Young-diagram inequalities for the SU(3) diamond chain

For each n ∈ ℤ, the sites aₙ, bₙ and cₙ have three states (colours), P swaps two sites, and

H = Σₙ [2 [P(aₙ, bₙ) + P(aₙ, cₙ) + P(bₙ, aₙ₊₁) + P(cₙ, aₙ₊₁)] + P(bₙ, cₙ)].

Bound the ground-state energy per cell, e, in exact rationals.

Bounds and percentage ranges are rounded outwards (lower ends down, upper ends up), but values after ≈ are rounded to the nearest. The gap and percentages come from the printed bounds.

Averaged over n, let x = ⟨P(aₙ, bₙ) + P(aₙ, cₙ) + P(bₙ, aₙ₊₁) + P(cₙ, aₙ₊₁)⟩/4 and y = ⟨P(bₙ, cₙ)⟩, so that e = 8x + y. A block here is two groups of sites, with one coupling inside each and one between them. The sum P(A) of all swaps in a group equals Σ(column − row) over the boxes of its Young diagram, which has at most three rows and is written by row lengths. The swaps across are P(A; B) = P(A ∪ B) − P(A) − P(B), and α⊗β → γ gives the diagrams of A, B and A ∪ B. A block's lowest level, averaged over its images under the lattice's symmetries, is a linear inequality on the means, and a linear program combines these.

Single bonds give x ≥ −1 and y ≥ −1, so e ≥ −8 − 1 = −9. Such blocks of three gain nothing in x and y alone.

Blocks of four sites:
- P(a₁, a₂; b₁, c₁) is least for [11]⊗[2] → [211], at −2 + 1 − 1 = −2, tied with [2]⊗[11] → [211] and [2]⊗[2] → [22], so x ≥ −1/2 (the last optimum had −1).
Then e = 8x + y ≥ −4 − 1 = −5. An optimal point is x = −1/2, y = −1. Such blocks of five or six gain nothing in x and y alone.

All two-group blocks of up to six among seven consecutive sites (ordered a₁, b₁, c₁, a₂, …), with 9 unknowns, stay at −5.

From above, take products of antisymmetrized blocks. A swap is −1 inside one, and between blocks its mean is the chance of equal colours. Periods of 1, 2, 3 and 4 cells were searched.
- Single sites, repeated every cell: give colour 1 to a₁, colour 2 to b₁ and colour 3 to c₁. Then x = 0 and y = 0, so e ≤ 0.
- Pairs, repeated every cell: antisymmetrize a₁b₁ in colours {1, 2}; give colour 3 to c₁. Then x = (−1 + 2×0 + 1/2)/4 = −1/8 and y = 0, so e ≤ −1.
- Up to three sites, repeated every cell: antisymmetrize a₁b₁c₁ in a singlet. Then x = (−2×1 + 2×1/3)/4 = −1/3 and y = −1, so e ≤ −11/3 ≈ −3.6667.

Numerically, weighted clusters of 9 sites certify e ≥ −4.517 (1 s for the best cluster tried), and a matrix-product state of bond dimension 32 certifies e ≤ −4.186 (2 s). The gap between the rational bounds −5 and −11/3 is 1.33, about 19% of the best upper bound's depth below the infinite-temperature energy of 3. By the numerical bounds, the rational lower bound's own error is 36 to 62% of that gap.

The matrix-product state has x = −0.3983 and y = −0.9999 (uncertified). Its excess over −5, which includes its own error, is the sum of each inequality's slack times its multiplier:

inequality | slack | multiplier | product
x ≥ −1/2 | 0.1017 | 8 | 0.8136
y ≥ −1 | 0.0001 | 1 | 0.0001

These products, from the rounded means, add up to 0.8137.